Consistent marginals for the spin-½ XX two-leg ladder with a field along x

Each cell n ∈ ℤ has spins aₙ and bₙ of length ½ (ħ = 1), and

H = Σₙ [aˣₙaˣₙ₊₁ + aʸₙaʸₙ₊₁ + bˣₙbˣₙ₊₁ + bʸₙbʸₙ₊₁ + 1.5 (aˣₙbˣₙ + aʸₙbʸₙ) − 1.5 (aˣₙ + bˣₙ)].

Bound the ground-state energy per cell, e, by requiring a cluster's density matrix to look translation invariant.

Gaps and percentages come from the printed, rounded numbers, unless stated otherwise.

On the consecutive sites a₁, b₁, a₂, b₂, a₃ (written a₁…a₃), sharing each term equally among its copies gives

K = (1/2) (aˣ₁aˣ₂ + aʸ₁aʸ₂ + aˣ₂aˣ₃ + aʸ₂aʸ₃) + bˣ₁bˣ₂ + bʸ₁bʸ₂ + (3/4) (aˣ₁bˣ₁ + aʸ₁bʸ₁ + aˣ₂bˣ₂ + aʸ₂bʸ₂) − (1/2) (aˣ₁ + aˣ₂ + aˣ₃) − (3/4) (bˣ₁ + bˣ₂),

whose translates add up to H. The lowest of the 32 levels of K is −1.4103. So e ≥ −1.411 (bounds are verified and rounded outwards). Averaged over translations, the true state has the same reduced density matrix (marginal) on a₁b₁a₂ and a₂b₂a₃, and minimizing ⟨K⟩ under that condition raises the bound to −1.277. To see what matters, each row below requires one more operator to have the same mean on all its copies in the cluster. Each was picked for its gain and simplicity, from up to 13 tried at that step.

operator | copies' means in the previous optimal density matrix | e ≥ | part of the full gain so far | lost if only this row is dropped (from unrounded values)
aˣₙ | 0.23, −0.22, 0.44 | −1.305 | 79% | 72%
aˣₙaˣₙ₊₁ + aʸₙaʸₙ₊₁ | −0.22, −0.30 | −1.292 | 89% | 4%
bˣₙaˣₙ₊₁ | 0.073, −0.006 | −1.290 | 90% | 9%
bᶻₙaᶻₙ₊₁ | 0.019, 0.002 | −1.288 | 92% | 8%
aˣₙbˣₙ + aʸₙbʸₙ | −0.255, −0.190 | −1.284 | 95% | 2%
bʸₙaʸₙ₊₁ | 0.185, 0.165 | −1.280 | 98% | 3%
aˣₙbˣₙ | −0.025, −0.034 | −1.279 | 99% | 0.8%

The multipliers of these conditions add terms that cancel between translates. Rounded, they give the certificate

K′ = 0.7 (aˣ₁aˣ₂ + aʸ₁aʸ₂) + 0.3 (aˣ₂aˣ₃ + aʸ₂aʸ₃) + bˣ₁bˣ₂ + bʸ₁bʸ₂ + 0.45 (aˣ₁bˣ₁ + aʸ₁bʸ₁) + 1.05 (aˣ₂bˣ₂ + aʸ₂bʸ₂) − 0.55 aˣ₁ − 0.85 aˣ₂ − 0.1 aˣ₃ − 0.75 bˣ₁ − 0.75 bˣ₂ + 0.65 bˣ₁aˣ₂ − 0.65 bˣ₂aˣ₃ + 0.65 bᶻ₁aᶻ₂ − 0.65 bᶻ₂aᶻ₃ + 0.3 bʸ₁aʸ₂ − 0.3 bʸ₂aʸ₃ + 0.25 aˣ₁bˣ₁ − 0.25 aˣ₂bˣ₂.

The lowest of the 32 levels of K′ is −1.2824. So e ≥ −1.283. The last row's −1.279 uses the multipliers before rounding, and the full −1.277 uses all the conditions, in separate certificates.

Matrix-product states of bond dimension χ give e ≤ −1.196 (χ = 2), −1.236 (χ = 4), −1.2496 (χ = 8) and −1.2498 (χ = 16 to 32). The best product state found has −1.1964, so the correlation energy is about 0.0534. The table's three lower bounds impose no condition, equal means for the terms of H, and equal marginals. The gap from the third to −1.2498 is given relative to the correlation energy.

best cluster tried of each length | states | no condition | terms of H | marginals | gap | time
a₁…b₂ | 16 | −1.306 | −1.306 | −1.306 | 105% | 0.02 s
a₁…a₃ | 32 | −1.411 | −1.291 | −1.277 | 51% | 0.02 s
a₁…b₃ | 64 | −1.299 | −1.271 | −1.265 | 28% | 0.07 s
a₁…a₄ | 128 | −1.363 | −1.266 | −1.2534 | 6.7% | 0.4 s
a₁…b₄ | 256 | −1.279 | −1.2571 | −1.2519 | 3.9% | 5 s

Hence −1.2519 ≤ e ≤ −1.2498. The lower bound comes from the marginals on a₁…b₄, by a separate certificate that is not printed. On a₁…b₄, operators outside H close 71% of the gap left at −1.2571.

uncertified mean (a selection) | optimum on 5 spins | on 8 | trial state
aˣₙaˣₙ₊₁ + aʸₙaʸₙ₊₁ | −0.197 | −0.198 | −0.199
bˣₙbˣₙ₊₁ + bʸₙbʸₙ₊₁ | −0.259 | −0.198 | −0.199
aˣₙbˣₙ + aʸₙbʸₙ | −0.217 | −0.217 | −0.220
aˣₙ | 0.184 | 0.177 | 0.174
bˣₙ | 0.146 | 0.177 | 0.174
bˣₙaˣₙ₊₁ | 0.034 | 0.042 | 0.043
bᶻₙaᶻₙ₊₁ | 0.015 | 0.004 | 0.002
bʸₙaʸₙ₊₁ | 0.182 | 0.195 | 0.196

The optimum has entropy 1.08 bits on a₁…a₃ but 1.41 on a₁b₁a₂, a drop that no translation-invariant state can have. On a₁…b₄ the drop is 0.31 bits.

With coefficient g on O = aˣₙ + bˣₙ, equal marginals within a₁…a₄ and freshly optimized trial states with χ ≤ 16 give:

g | e ≥ | e ≤ | product state | gap | ⟨O⟩ at the optimum | in the trial state
−0.375 | −1.076 | −1.044 | −0.895 | 21% | 0.025 | 0.031
−0.75 | −1.094 | −1.073 | −0.955 | 18% | 0.077 | 0.127
−1.5 | −1.2534 | −1.2498 | −1.1964 | 6.7% | 0.352 | 0.348
−2.25 | −1.6096 | −1.6031 | −1.5982 | 133% | 0.608 | 0.604
−3 | −2.2080 | −2.2040 | −2.1607 | 9.2% | 0.935 | 0.944